Enclosing the natural occupation numbers of difluorocarbene

Difluorocarbene, CF₂, lies in the yz plane, with z pointing from C along the bisector of its two equal bonds. It has C–F = 1.30 Å and ∠FCF = 105°. Ĥ is the Coulomb Hamiltonian of 16 electrons (8 more are frozen) in 11 orbitals: 2b₂² 4a₁² 3b₂² 5a₁² 1b₁² 1a₂² 4b₂² 6a₁² of Hartree–Fock (RHF) in cc-pVDZ, and the 3 virtual combinations closest to the STO-3G space. Its rounded integrals define a finite-basis problem, not the continuum one. Energies are in mEh, with totals counted from E(RHF) = −236.673 Eh. The Fock levels are 2b₂ −1668 (88% on F), 4a₁ −961 (76% on F), 3b₂ −823 (82% on F), 5a₁ −795 (85% on F), 1b₁ −774 (84% on F), 1a₂ −693 (100% on F), 4b₂ −679 (100% on F), 6a₁ −472 (77% on C), 2b₁ 153 (84% on C), 5b₂ 521 (71% on C) and 7a₁ 574 (64% on C). Percentages are uncertified weights of orbitals on sets of like atoms and, below, of vectors in excitations i → a of the RHF determinant (only the largest are listed).

ψ is the lowest of 2351 ¹A₁ states (in C₂v), and n₁ ≥ … ≥ n₁₁ are the eigenvalues of its spin-summed one-electron density matrix. Given sharp floors L under its energy and β under the next level, bound them from the energies E and occupations of trial states φ: the normalized Møller–Plesset wavefunctions through a given order. Bounds are rounded outwards. Widths are taken from the printed bounds; other table entries, intermediate steps and diagnostics use unrounded values.

As an exception, sums of occupations come from their rounded bounds. The margin (±) from Weyl's inequality is rounded up.

The second ¹A₁ level (85% 6a₁² → 2b₁²), rounded down, is β = 376. A verified Cholesky factorization of Ĥ − β plus a rank-one term proves that only ψ lies below it (this step needs the whole matrix, and is not timed below). A converged Temple bound gives L ≈ −82.9483. By Eckart, the angle between φ and ψ has sin²θ ≤ (E − L)/(β − L). Half of any orbital's occupation is a probability, sin²α, and no measurement separates two states by more than their angle, so α moves by at most θ. By min–max this holds for each n_k.

Order 2 lies 3.6337 above L, so θ ≤ arcsin √(3.6337/458.948) ≈ 0.08910. Its n₉ = 0.0344 has α = 0.1314, so ψ's lies between 2 sin²(0.1314 − θ) and 2 sin²(0.1314 + θ), in [0.003, 0.096]. Its n₈ = 1.9736 has α = 1.4555, so ψ's lies between 2 sin²(1.4555 − θ) and 2 sin²(1.4555 + θ), in [1.917, 1.999]. Weyl's inequality with the trace distance gives only n₉ = 0.0344 ± 0.178, which does not even prove it positive. The last column divides by the uncertified true n₉ = 0.0567.
φ | dimension | ms to find φ | E − L | θ ≤ | true θ (uncertified) | n₈ of φ | of ψ | n₉ of φ | of ψ | width/n₉
RHF | 1 | <0.1 | 82.9 | 0.440 | 0.25 | 2 | [1.638, 2] | 0 | [0, 0.362] | 6.4
order 1 | 94 | 5 | 13.9 | 0.176 | 0.12 | 1.9859 | [1.868, 2] | 0.0228 | [0, 0.156] | 2.8
order 2 | 1269 | 11 | 3.63 | 0.0891 | 0.058 | 1.9736 | [1.917, 1.999] | 0.0344 | [0.003, 0.096] | 1.6
order 3 | 2351 | 16 | 1.44 | 0.0561 | 0.033 | 1.9656 | [1.930, 1.989] | 0.0466 | [0.018, 0.087] | 1.2
order 4 | 2351 | 23 | 0.863 | 0.0434 | 0.019 | 1.9613 | [1.933, 1.982] | 0.0502 | [0.026, 0.081] | 0.97
order 6 | 2351 | 38 | 0.742 | 0.0403 | 0.011 | 1.9576 | [1.931, 1.978] | 0.0547 | [0.031, 0.085] | 0.95
order 8 | 2351 | 51 | 0.951 | 0.0456 | 0.010 | 1.9565 | [1.925, 1.980] | 0.0560 | [0.029, 0.090] | 1.1

With order 6's θ ≤ 0.0403:
occupation | φ's natural orbital | in φ | α | in ψ
n₁ | 86% 2b₂ | 1.9997 | 1.5596 | [1.9947, 2]
n₂ | 97% 5a₁ | 1.9978 | 1.5374 | [1.989, 2]
n₃ | 81% 4b₂ | 1.9965 | 1.5292 | [1.986, 2]
n₄ | 98% 4a₁ | 1.9881 | 1.4936 | [1.972, 1.998]
n₅ | 100% 1a₂ | 1.9877 | 1.4921 | [1.971, 1.998]
n₆ | 100% 1b₁ | 1.9862 | 1.4875 | [1.969, 1.997]
n₇ | 70% 3b₂ | 1.9778 | 1.4652 | [1.957, 1.992]
n₈ | 96% 6a₁ | 1.9576 | 1.4247 | [1.931, 1.978]
n₉ | 100% 2b₁ | 0.0547 | 0.1662 | [0.031, 0.085]
n₁₀ | 100% 5b₂ | 0.0285 | 0.1196 | [0.012, 0.051]
n₁₁ | 100% 7a₁ | 0.0254 | 0.1130 | [0.010, 0.047]

The weak occupations, from n₉ on, add up to [0.05, 0.19], while 16 less the others gives [0.03, 0.24]. Between 0.02 and 1.98, a common rule for choosing active orbitals, lie n₈ to n₉, and 6 others remain undecided. Lowering L by 0.1 would widen n₉ to [0.030, 0.087], by 1 to [0.021, 0.102] and by 10 to [0.0004, 0.1957].

Varying ∠FCF, with new orbitals, order 6 gives:
∠FCF | E − L | β − L | θ ≤ | n₈ of φ | of ψ | n₉ of φ | of ψ
90° | 0.458 | 492 | 0.0306 | 1.9595 (6a₁) | [1.940, 1.975] | 0.0521 (2b₁) | [0.034, 0.074]
105° | 0.742 | 459 | 0.0403 | 1.9576 (6a₁) | [1.931, 1.978] | 0.0547 (2b₁) | [0.031, 0.085]
120° | 1.06 | 401 | 0.0515 | 1.9535 (6a₁) | [1.917, 1.980] | 0.0600 (2b₁) | [0.029, 0.100]
140° | 1.64 | 287 | 0.0757 | 1.9418 (6a₁) | [1.880, 1.982] | 0.0735 (2b₁) | [0.027, 0.141]
160° | 2.95 | 132 | 0.150 | 1.9153 (6a₁) | [1.755, 1.994] | 0.1014 (2b₁) | [0.011, 0.272]